Ground-state phase diagram of the Ising model on the rock-salt lattice

The infinite rock-salt lattice consists of the integer points (x, y, z), of type A where x + y + z is even and B where it is odd, with metric R² = x² + y² + z². Each site has a spin σ = ±1, and H = Σ J σᵢσⱼ, counting each pair once, with couplings labelled by symmetry class.

class | R² | example | pairs per site
1 | 1 | (0,0,0) to (1,0,0), A–B | 3
2 | 2 | (0,0,0) to (1,1,0), A–A | 3
2′ | 2 | (1,0,0) to (0,1,0), B–B | 3

Bound the ground-state energy per site, E₀, for all real J₁, J₂ and J₂′.

With spatial averages C = ⟨σᵢσⱼ⟩, the energy per site is E = 3J₁C₁ + 3J₂C₂ + 3J₂′C₂′. An inequality that holds in every state of a small cluster can be averaged over all the cluster's symmetry images. That makes it a linear constraint on these moments in any configuration, periodic or not. Below, a, b, c, … are the values on a cluster's sites, in order, and brackets give the classes of their pairs.

On the right triangle a (0,0,0), b (1,0,0), c (0,1,0) [ab, ac in class 1; bc in 2′], ⟨(b+c−a)²⟩ = 3 − 4C₁ + 2C₂′ ≥ 1, as the sum is odd, so L₁ = 1 − 2C₁ + C₂′ ≥ 0.
On the right triangle a (0,0,0), b (1,0,0), c (1,1,0) [ab, bc in 1; ac in 2], (a−b+c)² ≥ 1 gives L₂ = 1 − 2C₁ + C₂ ≥ 0.
On (1,0,0), (0,1,0), (0,0,1) [all pairs in class 2′], (a+b+c)² ≥ 1 gives L₃ = 1 + 3C₂′ ≥ 0.
On (0,0,0), (1,1,0), (1,0,1) [all pairs in class 2], (a+b+c)² ≥ 1 gives L₄ = 1 + 3C₂ ≥ 0.
On the sites of L₁, (a+b+c)² ≥ 1 gives L₅ = 1 + 2C₁ + C₂′ ≥ 0.
On the sites of L₂, (a+b+c)² ≥ 1 gives L₆ = 1 + 2C₁ + C₂ ≥ 0.
On (0,0,0), (1,1,0), (0,0,1) [ac in 1; ab in 2; bc in a further class 3, with R² = 3], (b+c−a)² ≥ 1 gives 1 − C₁ − C₂ + C₃ ≥ 0. On a (0,0,0), b (1,0,0), c (0,1,0), d (0,0,1), e (1,1,1) [ab, ac, ad in 1; bc, bd, be, cd, ce, de in 2′; ae in 3], ⟨(b+c+d+e−a)²⟩ = 5 − 6C₁ + 12C₂′ − 2C₃ ≥ 1, so 2 − 3C₁ + 6C₂′ − C₃ ≥ 0. Adding these two cancels C₃ and leaves L₇ = 3 − 4C₁ − C₂ + 6C₂′ ≥ 0.
On (0,0,0), (1,0,0), (1,1,1) [ab in 1; bc in 2′; ac in 3], (a−b+c)² ≥ 1 gives 1 − C₁ − C₂′ + C₃ ≥ 0. On a (0,0,0), b (1,0,0), c (1,1,0), d (1,0,1), e (0,1,1) [ab, bc, bd in 1; ac, ad, ae, cd, ce, de in 2; be in 3], ⟨(a−b+c+d+e)²⟩ = 5 − 6C₁ + 12C₂ − 2C₃ ≥ 1, so 2 − 3C₁ + 6C₂ − C₃ ≥ 0. Adding these two cancels C₃ and leaves L₈ = 3 − 4C₁ + 6C₂ − C₂′ ≥ 0.
On (0,0,0), (1,1,0), (0,0,1) [ac in 1; ab in 2; bc in 3], (a−b+c)² ≥ 1 gives 1 + C₁ − C₂ − C₃ ≥ 0. On a (0,0,0), b (1,0,0), c (0,1,0), d (0,0,1), e (1,1,1) [ab, ac, ad in 1; bc, bd, be, cd, ce, de in 2′; ae in 3], ⟨(a+b+c+d+e)²⟩ = 5 + 6C₁ + 12C₂′ + 2C₃ ≥ 1, so 2 + 3C₁ + 6C₂′ + C₃ ≥ 0. Adding these two cancels C₃ and leaves L₉ = 3 + 4C₁ − C₂ + 6C₂′ ≥ 0.
On (0,0,0), (1,0,0), (1,1,1) [ab in 1; bc in 2′; ac in 3], (a+b−c)² ≥ 1 gives 1 + C₁ − C₂′ − C₃ ≥ 0. On a (0,0,0), b (1,0,0), c (1,1,0), d (1,0,1), e (0,1,1) [ab, bc, bd in 1; ac, ad, ae, cd, ce, de in 2; be in 3], ⟨(a+b+c+d+e)²⟩ = 5 + 6C₁ + 12C₂ + 2C₃ ≥ 1, so 2 + 3C₁ + 6C₂ + C₃ ≥ 0. Adding these two cancels C₃ and leaves L₁₀ = 3 + 4C₁ + 6C₂ − C₂′ ≥ 0.

These, with the obvious 1 − C₂ ≥ 0 and 1 − C₂′ ≥ 0, enclose a polytope with 10 vertices. As E is linear, its least value at a vertex bounds E₀ from below.

vertex | k with Lₖ = 0 | C₁ | C₂ | C₂′ | E
I | 1, 2 | 1 | 1 | 1 | 3J₁ + 3J₂ + 3J₂′
II | 5, 6 | −1 | 1 | 1 | 3J₂ + 3J₂′ − 3J₁
III | 1, 2, 3, 4, 7, 8 | 1/3 | −1/3 | −1/3 | J₁ − J₂ − J₂′
IV | 3, 7, 9 | 0 | 1 | −1/3 | 3J₂ − J₂′
V | 4, 8, 10 | 0 | −1/3 | 1 | 3J₂′ − J₂
VI | 3, 4, 5, 6, 9, 10 | −1/3 | −1/3 | −1/3 | −J₁ − J₂ − J₂′
VII | 1, 7 | 1/2 | 1 | 0 | (3J₁ + 6J₂)/2
VIII | 2, 8 | 1/2 | 0 | 1 | (3J₁ + 6J₂′)/2
IX | 5, 9 | −1/2 | 1 | 0 | (6J₂ − 3J₁)/2
X | 6, 10 | −1/2 | 0 | 1 | (6J₂′ − 3J₁)/2

Periodic structures realize these:
I: σ = +1 everywhere.
II: σ = −1 on type A and σ = +1 on type B.
III: σ = −1 only where y ≡ 0 mod 2 (4-site cell).
IV: σ = +1 only at (0,0,1), with periods (1,0,1), (1,0,−1), (0,2,0) (4-site cell).
V: σ = −1 only at (0,0,0), with periods (1,0,1), (1,0,−1), (0,2,0) (4-site cell).
VI: σ = −1 only where x + z ≡ 0 mod 2 (4-site cell).
VII: σ = −1 only at (1,0,0), with periods (2,0,0), (0,2,0), (0,0,2) (8-site cell).
VIII: σ = −1 only at (0,0,0), with periods (2,0,0), (0,2,0), (0,0,2) (8-site cell).
IX: σ = +1 only at (1,0,0), (0,1,0), (0,0,1), with periods (2,0,0), (0,2,0), (0,0,2) (8-site cell).
X: σ = +1 only at (0,0,0), (1,1,0), (1,0,1), with periods (2,0,0), (0,2,0), (0,0,2) (8-site cell).

As all 10 are realized, the bound is always exact. A realized vertex is a ground state wherever no adjacent vertex (in brackets) is lower, for example:
IV: J₁ ≥ 4J₂ (III), J₁ + 4J₂ ≤ 0 (VI), 3J₁ + 2J₂′ ≥ 0 (VII), 2J₂′ ≥ 3J₁ (IX).
V: J₁ ≥ 4J₂′ (III), J₁ + 4J₂′ ≤ 0 (VI), 3J₁ + 2J₂ ≥ 0 (VIII), 2J₂ ≥ 3J₁ (X).
VI: 2J₂ + 2J₂′ ≥ J₁ (II), J₁ ≥ 0 (III), J₁ + 4J₂ ≥ 0 (IV), J₁ + 4J₂′ ≥ 0 (V), 8J₂ + 2J₂′ ≥ J₁ (IX), 2J₂ + 8J₂′ ≥ J₁ (X).
VII: J₁ + 2J₂′ ≥ 0 (I), J₁ + 8J₂ + 2J₂′ ≤ 0 (III), 3J₁ + 2J₂′ ≤ 0 (IV).
VIII: J₁ + 2J₂ ≥ 0 (I), J₁ + 2J₂ + 8J₂′ ≤ 0 (III), 3J₁ + 2J₂ ≤ 0 (V).
IX: 2J₂′ ≥ J₁ (II), 3J₁ ≥ 2J₂′ (IV), J₁ ≥ 8J₂ + 2J₂′ (VI).
X: 2J₂ ≥ J₁ (II), 3J₁ ≥ 2J₂ (V), J₁ ≥ 2J₂ + 8J₂′ (VI).

The last table starts from the box in which each moment has its own range, and admits the Lₖ by cluster size. It counts the region's vertices and those that a structure realizes. The searches whose results were kept took 1 s.

inequalities | vertices | realized | relative volume
none | 8 | 2 | 4.26
up to 3 sites | 8 | 4 | 1.05
up to 5 sites | 10 | 10 | 1.00